Lattice gas on the Shastry–Sutherland lattice, with a hard core, V₂, V₃ and V₅

The infinite Shastry–Sutherland lattice has sites (1,−2), (−2,−1), (2,1), (−1,2), repeated with periods (6,0) and (0,6), with metric R² = x² + y². Each site has an occupation n = 0 or 1, and H = Σ V nᵢnⱼ, counting each pair once, with couplings labelled by symmetry class. No two particles may form a pair of class 1.

class | R² | example | pairs per site
1 | 8 | (4,−1) to (2,1) | 1/2
2 | 10 | (2,1) to (−1,2) | 2
3 | 20 | (−2,−1) to (2,1) | 1
5 | 34 | (1,−2) to (−4,1) | 2

Bound the least energy per site E₀ at each density θ from 0 to close packing, for (V₂, V₃, V₅) = (8, −3, −2), (10, 1, 3), (2, 1, −2), (8, −1, 2), (8, 6, 5), (2, −1, 1) and (−5, −3, 2).

With spatial averages θ = ⟨n⟩ and P = ⟨nᵢnⱼ⟩, the energy per site is E = 2V₂P₂ + V₃P₃ + 2V₅P₅. An inequality that holds in every state of a small cluster can be averaged over all the cluster's symmetry images. That makes it a linear constraint on these moments in any configuration, periodic or not. Below, a, b, c, … are the values on a cluster's sites, in order, and brackets give the classes of their pairs. Coexisting domains of two structures attain the chord between their points (θ, E). Kanamori's method proves a chord to be E₀ by writing E minus the chord as a sum of nonnegative terms.

For (8, −3, −2), E = 16P₂ − 3P₃ − 4P₅. A search of periodic cells suggests these structures, with moments (θ, P₂, P₃, P₅):
I: the empty lattice; (0, 0, 0, 0); E = 0
II: particles only where y ≡ 1, 5 mod 9 (12-site cell); (1/3, 0, 1/6, 1/6); E = −7/6
III: particles only where 3x + y ≡ 1, 11 mod 12 (8-site cell); (1/2, 1/4, 1/2, 1/4); E = 3/2

On the triangle a (4,−1), b (−1,2), c (1,4) [bc excluded; ab, ac in class 5], the integer N = b+c−a has ⟨N⟩ = θ and ⟨N²⟩ = 3θ − 4P₅, so N(N−1) ≥ 0 gives L₁ = θ − 2P₅ ≥ 0.
On the triangle a (−2,−1), b (2,1), c (1,4) [bc in 2; ab in 3; ac in 5], (b+c−a)(b+c−a−1) ≥ 0 gives L₂ = θ + P₂ − P₃ − P₅ ≥ 0.
Chord I–II is exact, as E + (7/2)θ = (1/2)L₁ + 3L₂ + 13P₂ ≥ 0.
On (2,1), (−1,2), (1,4) [bc excluded; ab, ac in 2], (a+b+c−1)(a+b+c−2) ≥ 0 gives L₃ = 1 − 3θ + 2P₂ ≥ 0.
Chord II–III is exact, as E − (16θ − 13/2) = (1/2)L₁ + 3L₂ + (13/2)L₃ ≥ 0.
On (4,−1), (2,1) [excluded], L₄ = ⟨(1−a)(1−b)⟩ = 1 − 2θ ≥ 0.
Also 1/2 − θ = (1/2)L₄, so III is close-packed.

So at chemical potential μ the ground state has θ = 1/3 for −7/2 < μ < 16. A linear program at fixed θ also bounds E₀, starting from the range that the one-site moment leaves each term alone (Fréchet's inequalities). The table gives its bound at the θ of II and III as larger clusters are admitted, and the worst gap there, relative to |E| = 3/2 of III.

θ | 1/3 | 1/2 | gap
each term alone (Fréchet) | −7/3 | −7/2 | 333%
plus L on ≤ 2 sites | −7/3 | −7/2 | 333%
plus L on ≤ 3 sites | −7/6 | 3/2 | 0

For (10, 1, 3), E = 20P₂ + P₃ + 6P₅. The candidates are:
I: θ = 0, E = 0
IV: particles only where x − y ≡ 1 mod 3 (4-site cell); (1/4, 0, 0, 0); E = 0
II: θ = 1/3, E = 7/6
V: particles only where x ≡ 1 mod 3 (4-site cell); (1/2, 1/4, 0, 1/4); E = 13/2

Chord I–IV is exact, as E = 20P₂ + P₃ + 6P₅ ≥ 0.
On a (4,−1), b (2,1), c (−1,2), d (1,4) [ab, cd excluded; bc, bd in 2; ac, ad in 5], N = a+b+c+d has ⟨N⟩ = 4θ and ⟨N²⟩ = 4θ + 4P₂ + 4P₅, so (N−1)(N−2) ≥ 0 gives L₅ = 1 − 4θ + 2P₂ + 2P₅ ≥ 0.
On the square a (1,−2), b (−2,−1), c (2,1), d (−1,2) [ab, ac, bd, cd in 2; ad, bc in 3], N = a+b+c+d has ⟨N⟩ = 4θ and ⟨N²⟩ = 4θ + 8P₂ + 4P₃, so (N−1)(N−2) ≥ 0 gives L₆ = 1 − 4θ + 4P₂ + 2P₃ ≥ 0.
Chord IV–II is exact, as E − (14θ − 7/2) = 3L₅ + (1/2)L₆ + 12P₂ ≥ 0.
Chord II–V is exact, as E − (32θ − 19/2) = 6L₁ + 9L₅ + (1/2)L₆ ≥ 0.
So θ = 1/4 for 0 < μ < 14 and θ = 1/3 for 14 < μ < 32. At θ = 1/2 the linear program's bound, with Fréchet's inequalities always kept, drops from 13/2 to 5 without L₅. No other single L matters there.

For (2, 1, −2), E = 4P₂ + P₃ − 4P₅. The candidates are:
I: θ = 0, E = 0
VI: particles only where y ≡ 1, 8 mod 12 (8-site cell); (1/4, 0, 0, 1/8); E = −1/2
II: θ = 1/3, E = −1/2
V: θ = 1/2, E = 0

Chord I–VI is exact, as E + 2θ = 2L₁ + 4P₂ + P₃ ≥ 0.
Chord VI–II is exact, as E + 1/2 = 2L₁ + (1/2)L₆ + 2P₂ ≥ 0.
Chord II–V is exact, as E − (3θ − 3/2) = 2L₁ + L₃ + (1/2)L₆ ≥ 0.
So θ = 1/4 for −2 < μ < 0 and θ = 1/3 for 0 < μ < 3. At θ = 1/4 the linear program's bound drops from −1/2 to −1 without L₁. No other single L matters there.

For (8, −1, 2), E = 16P₂ − P₃ + 4P₅. The candidates are:
I: θ = 0, E = 0
VII: particles only where x + y ≡ 1, 11 mod 12 (8-site cell); (1/4, 0, 1/4, 0); E = −1/4
II: θ = 1/3, E = 1/2
III: θ = 1/2, E = 9/2

Chord I–VII is exact, as E + θ = L₂ + 15P₂ + 5P₅ ≥ 0.
Chord VII–II is exact, as E − (9θ − 5/2) = L₂ + (5/2)L₅ + 10P₂ ≥ 0.
Chord II–III is exact, as E − (24θ − 15/2) = 5L₁ + L₂ + (15/2)L₅ ≥ 0.
So θ = 1/4 for −1 < μ < 9 and θ = 1/3 for 9 < μ < 24. At θ = 1/2 the linear program's bound drops from 9/2 to 7/2 without L₅. No other single L matters there.

For (8, 6, 5), E = 16P₂ + 6P₃ + 10P₅. The candidates are:
I: θ = 0, E = 0
IV: θ = 1/4, E = 0
V: θ = 1/2, E = 13/2

Chord I–IV is exact, as E = 16P₂ + 6P₃ + 10P₅ ≥ 0.
Chord IV–V is exact, as E − (26θ − 13/2) = 5L₅ + (3/2)L₆ + 3P₃ ≥ 0.
So θ = 1/4 for 0 < μ < 26. At θ = 1/2 the linear program's bound drops from 13/2 to 4 without L₅. No other single L matters there.

For (2, −1, 1), E = 4P₂ − P₃ + 2P₅. The candidates are:
I: θ = 0, E = 0
VII: θ = 1/4, E = −1/4
III: θ = 1/2, E = 1

Chord I–VII is exact, as E + θ = L₂ + 3P₂ + 3P₅ ≥ 0.
Chord VII–III is exact, as E − (5θ − 3/2) = L₂ + (3/2)L₅ ≥ 0.
So θ = 1/4 for −1 < μ < 5. At θ = 1/2 the linear program's bound drops from 1 to 1/2 without L₅. No other single L matters there.

For (−5, −3, 2), E = −10P₂ − 3P₃ + 4P₅. The candidates are:
I: θ = 0, E = 0
VIII: particles only at (2,1), (5,2), (1,4), (4,5), with periods (12,0), (0,12) (16-site cell); (1/4, 1/8, 1/8, 0); E = −13/8
III: θ = 1/2, E = −3

On the sites of L₃, (b+c−a)(b+c−a−1) ≥ 0 gives L₇ = θ − 2P₂ ≥ 0.
On the sites of L₂, (a−b+c)(a−b+c−1) ≥ 0 gives L₈ = θ − P₂ − P₃ + P₅ ≥ 0.
Chord I–VIII is exact, as E + (13/2)θ = (7/2)L₇ + 3L₈ + P₅ ≥ 0.
On a (1,−2), b (−2,−1), c (4,−1), d (−4,1), e (2,1), f (−1,2), g (5,2), k (1,4), l (−2,5), m (4,5), o (2,7), add these lines, whose means follow the arrows:
  4e + 2l + a + g − (b + m) → 6θ
  −(ae + df + ef + eg + ek + fl + kl + ko) − 2(ac + cg) → −12P₂
  −(af + dl + gk + lo) − 2(be + em) → −8P₃
  2(bk + dk + fm + fo) + ad + cf + ck + go → 12P₅
  ag − el → 0, in a further class 4, with R² = 32
  bc + cm − (de + eo) → 0, in a further class 6, with R² = 36
  bm − do → 0, in a further class 9, with R² = 72
Over 648 allowed states the least sum is −1, so L₉ = 1 + 6θ − 12P₂ − 8P₃ + 12P₅ ≥ 0.
Chord VIII–III is exact, as E − (−(11/2)θ − 1/4) = 3L₇ + L₈ + (1/4)L₉ ≥ 0.
So θ = 1/4 for −13/2 < μ < −11/2. At θ = 1/2 the linear program's bound drops from −3 to −35/8 without L₇. No other single L matters there.

The searches whose results were kept took 0.9 s.